Sturmian bounds for He₂H₆⁹⁺ as a bicapped trigonal antiprism

Nuclei 1–3 (charge 1) are at height z = 0.6, 0.72 from the z axis, at azimuths 0°, 120° and 240°; nuclei 4–6 (charge 1) are at height z = −0.6, 0.72 from the z axis, at azimuths 60°, 180° and 300°; nucleus 7 (charge 2) is at (0,0,1.32); nucleus 8 (charge 2) is at (0,0,−1.32). They are held fixed. An electron in ℝ³, at distances r₁, …, r₈ from them, has H = −½Δ − 1/r₁ − … − 1/r₆ − 2/r₇ − 2/r₈ in atomic units. We enclose its ground energy E.

Bounds are rounded outwards (lower ones down, upper ones up), and the ratios Mv/v up for E's lower bound and down for its upper one. Gaps and percentages of −E come from the printed bounds.

The point group D₃d makes the sites within {1–6} and {7,8} equivalent. The table gives the distances Rᵢⱼ, the potential of the other charges Zⱼ, and ⟨H⟩ (rounded up) in each nucleus's own 1s orbital. Distances, overlaps and matrices are shown rounded, but used unrounded.
site | to 1 | to 2 | to 3 | to 4 | to 5 | to 6 | to 7 | to 8 | Σ Zⱼ/Rᵢⱼ | 1s energy
1 | 0 | 1.25 | 1.25 | 1.40 | 1.87 | 1.40 | 1.02 | 2.05 | 6.51 | −5.89
7 | 1.02 | 1.02 | 1.02 | 2.05 | 2.05 | 2.05 | 0 | 2.64 | 5.17 | −7.01
Site 7 gives E ≤ −7.01, and merging all 10 units of charge gives E ≥ −50.

In the inner product of −½Δ + k²/2, k/rᵢ = Σₙ Pᵢₙ/n, where Pᵢₙ projects on the n² Sturmians of shell n about site i (hydrogen orbitals, all with exponent k). So H ≥ −k²/2 exactly when K = Σ ZᵢPᵢₙ/n is at most k (Birman–Schwinger). Past shell N, replacing 1/n by 1/(N+1) raises K and gives a lower bound on E, while replacing it by 0 gives an upper bound. As Σₙ Pᵢₙ = 1, either leaves a finite matrix.

For N = 1, K ≤ 5 + ½Σ ZᵢPᵢ₁, and that sum's nonzero eigenvalues are those of Mᵢⱼ = S(Rᵢⱼ)Zⱼ, with the overlap S(R) = (1+kR)e^(−kR). For a positive v, the top one lies between the least and greatest (Mv)ᵢ/vᵢ (Collatz–Wielandt). At k = 6.1, S(1.02) = 0.014, S(1.25) = 0.0043, S(1.40) = 0.0019 and the rest are under 0.0005. Here are M, with its columns summed over equivalent sites, and a v:
M | 1–6 | 7,8 | v | Mv/v
1 | 1.012 | 0.029 | 1 | 1.042
7 | 0.044 | 2.000 | 1 | 2.044
So K ≤ 5 + 2.044/2 ≤ 6.1, and E ≥ −18.605.
For the upper bound, K ≥ Σ ZᵢPᵢ₁. At k = 2.55, S(1.02) = 0.268, S(1.25) = 0.174, S(1.40) = 0.129, S(1.87) = 0.049, S(2.05) = 0.033 and S(2.64) = 0.0092. Here are M, with its columns summed over equivalent sites, and a v:
M | 1–6 | 7,8 | v | Mv/v
1 | 1.654 | 0.603 | 2 | 2.558
7 | 0.904 | 2.018 | 3 | 2.621
So K reaches 2.558 ≥ 2.55, and E ≤ −3.25125.

More shells, with k tuned, give these bounds in interval arithmetic. Only functions invariant under D₃d are needed, as the ground state is positive.
N | functions | tail 10/(N+1) | lower | upper | gap/(−E) | time
1 | 2 | 5 | −18.1 | −3.3 | 186% | 20 ms
2 | 7 | 10/3 | −11.1 | −5.0 | 77% | 20 ms
3 | 16 | 5/2 | −8.91 | −6.52 | 30% | 20 ms
4 | 31 | 2 | −8.27 | −7.38 | 11% | 20 ms
6 | 83 | 10/7 | −8.04 | −7.85 | 2.4% | 20 ms
8 | 174 | 10/9 | −7.998 | −7.938 | 0.75% | 40 ms
12 | 514 | 10/13 | −7.983 | −7.963 | 0.25% | 0.3 s
16 | 1137 | 10/17 | −7.9787 | −7.9702 | 0.11% | 1.4 s
19 | 1841 | 1/2 | −7.9775 | −7.9722 | 0.066% | 4.2 s
From N = 12 to 19 the gap falls like N^−2.9. The upper bound passes site 7's −7.01 by N = 4. An uncertified Ritz calculation in 398 Gaussians gives −7.9755.

A cut only misprices the weight beyond it. Here, uncertified, are the N = 19 trial state's weights ⟨Pᵢₙ⟩ in percent, the Gaussians' ⟨1/rᵢ⟩ = −∂E/∂Zᵢ, and the same derivative of the N = 2 lower bound.
site | n=1 | 2 | 3 | 4 | 5 | n>5 | ⟨1/rᵢ⟩ | at N=2
1 | 9.3 | 24.7 | 30.5 | 19.3 | 9.3 | 6.9 | 0.945 | 1.53
7 | 16.3 | 18.1 | 18.9 | 15.7 | 12.5 | 18.5 | 0.981 | 2.94
So ⟨−½Δ⟩ ≈ −7.975 + 6×0.945 + 4×0.981 ≈ 1.6. Cutting only some sites from 12 shells to 2 drops the lower bound from −7.983 to −9.283 for {1–6} (16% of −E) and −8.724 for {7,8} (9.3%).